Ground-state bootstrap of three coupled Kerr oscillators with two-photon driving

Bosonic modes a, b and c have, with no cut-off on the number of quanta,
  H = a†²a² − a†a − 2(a†² + a²) + b†²b² − b†b − 2(b†² + b²) + c†²c² − c†c − 2(c†² + c²) + a†b†ab + b†c†bc.
Bound its lowest eigenvalue E₀ on both sides.

Bounds, including derived ones, are rounded outwards (lower ones down, upper ones up). Widths and growth factors come from the printed numbers.

Means are taken in a ground state, averaged over c → −c, b → −b, a → −a, (a, c) → (c, a) and complex conjugation, so they are real. The equations of motion are
  [a, H] = 2a†a² + b†ab − 4a† − a
  [b, H] = a†ab + 2b†b² + c†bc − 4b† − b
  [c, H] = b†bc + 2c†c² − 4c† − c
Stationarity, ⟨[O, H]⟩ = 0, gives
  O = a²: 4⟨a†a³⟩ + 2⟨b†a²b⟩ − 8⟨a†a⟩ − 4 = 0
  O = b²: 2⟨a†ab²⟩ + 4⟨b†b³⟩ + 2⟨c†b²c⟩ − 8⟨b†b⟩ − 4 = 0
  O = c²: 2⟨b†bc²⟩ + 4⟨c†c³⟩ − 8⟨c†c⟩ − 4 = 0
No operator lowers the ground energy, so ⟨O†[H, O]⟩ ≥ 0:
  O = a: −2⟨a†²a²⟩ − ⟨a†b†ab⟩ + 4⟨a²⟩ + ⟨a†a⟩ ≥ 0
  O = a†: 2⟨a†²a²⟩ + ⟨a†b†ab⟩ − 4⟨a²⟩ + 3⟨a†a⟩ + ⟨b†b⟩ − 1 ≥ 0
  O = b: −⟨a†b†ab⟩ − 2⟨b†²b²⟩ − ⟨b†c†bc⟩ + 4⟨b²⟩ + ⟨b†b⟩ ≥ 0
  O = b†: ⟨a†b†ab⟩ + 2⟨b†²b²⟩ + ⟨b†c†bc⟩ + ⟨a†a⟩ − 4⟨b²⟩ + 3⟨b†b⟩ + ⟨c†c⟩ − 1 ≥ 0
  O = a†a: 8⟨a²⟩ ≥ 0
  O = a†b: ⟨a†²b†a²b⟩ − ⟨a†b†²ab²⟩ − ⟨a†b†c†abc⟩ − 4⟨b†a²b⟩ + 4⟨a†ab²⟩ + 2⟨a†b†ab⟩ − ⟨b†²b²⟩ − ⟨b†c†bc⟩ + 4⟨b²⟩ ≥ 0

By themselves, squares O†O with O above degree 2 add nothing, since their leading terms can't cancel. They count in the rows that impose both ⟨O†O⟩ ≥ 0 and ⟨O†[H, O]⟩ ≥ 0. The table has the least and greatest ⟨H⟩ that the constraints allow, for all O up to a degree, from exactly checked semidefinite duals. The width between them is relative to 1.11, the best upper bound's gain over the best coherent state, whose energy is about −12.5.

constraints | free moments | lower | upper | width | seconds
squares only | 19 | −13.810 | none | — | 0.07
both, degree 2 | 28 | −13.810 | −7.699 | 5.5 | 0.2
both, degree 3 | 88 | −13.686 | −12.859 | 0.75 | 1
both, degree 4 | 207 | −13.60769 | −13.581 | 0.024 | 14

A trial state with 18 oscillator states a mode gives E₀ ≤ −13.60739. With constraints left out at degree 3, each bound's distance from the opposite end of the best interval, [−13.60769, −13.60739], grows by the factor in brackets:

restriction | lower | upper
O above degree 2 only annihilates | −13.805 (×2.5) | −10.164 (×4.6)
O above degree 2 has at most one creation operator | −13.743 (×1.7) | −11.877 (×2.3)
no O above degree 2 mixes modes | −13.810 (×2.6) | −10.131 (×4.6)
⟨O†[H, O]⟩ ≥ 0 only to degree 2, stationarity kept | −13.686 (×1.0) | −12.251 (×1.8)
⟨O†O⟩ only to degree 2 | −13.792 (×2.3) | −11.120 (×3.3)

With ⟨H⟩ at most the trial state's energy, the constraints bound other means, beside uncertified values.

mean of | certified at degree 3 | an optimum with squares only
a†a | [2.28, 2.51] | 2.41
b†b | [0.25, 0.43] | 0.38
a†²a² | [5.21, 5.68] | 5.42
a†² + a² | [4.52, 4.74] | 4.63
a†b†ab | [0.49, 0.63] | 0.59

The best coherent state, rounded to a = 1.6, b = 0 and c = −1.6, gives E₀ ≤ −12.492. The ratio ⟨a†²a²⟩/⟨a†a⟩² is in [0.82, 1.10], which doesn't decide between bunching and antibunching.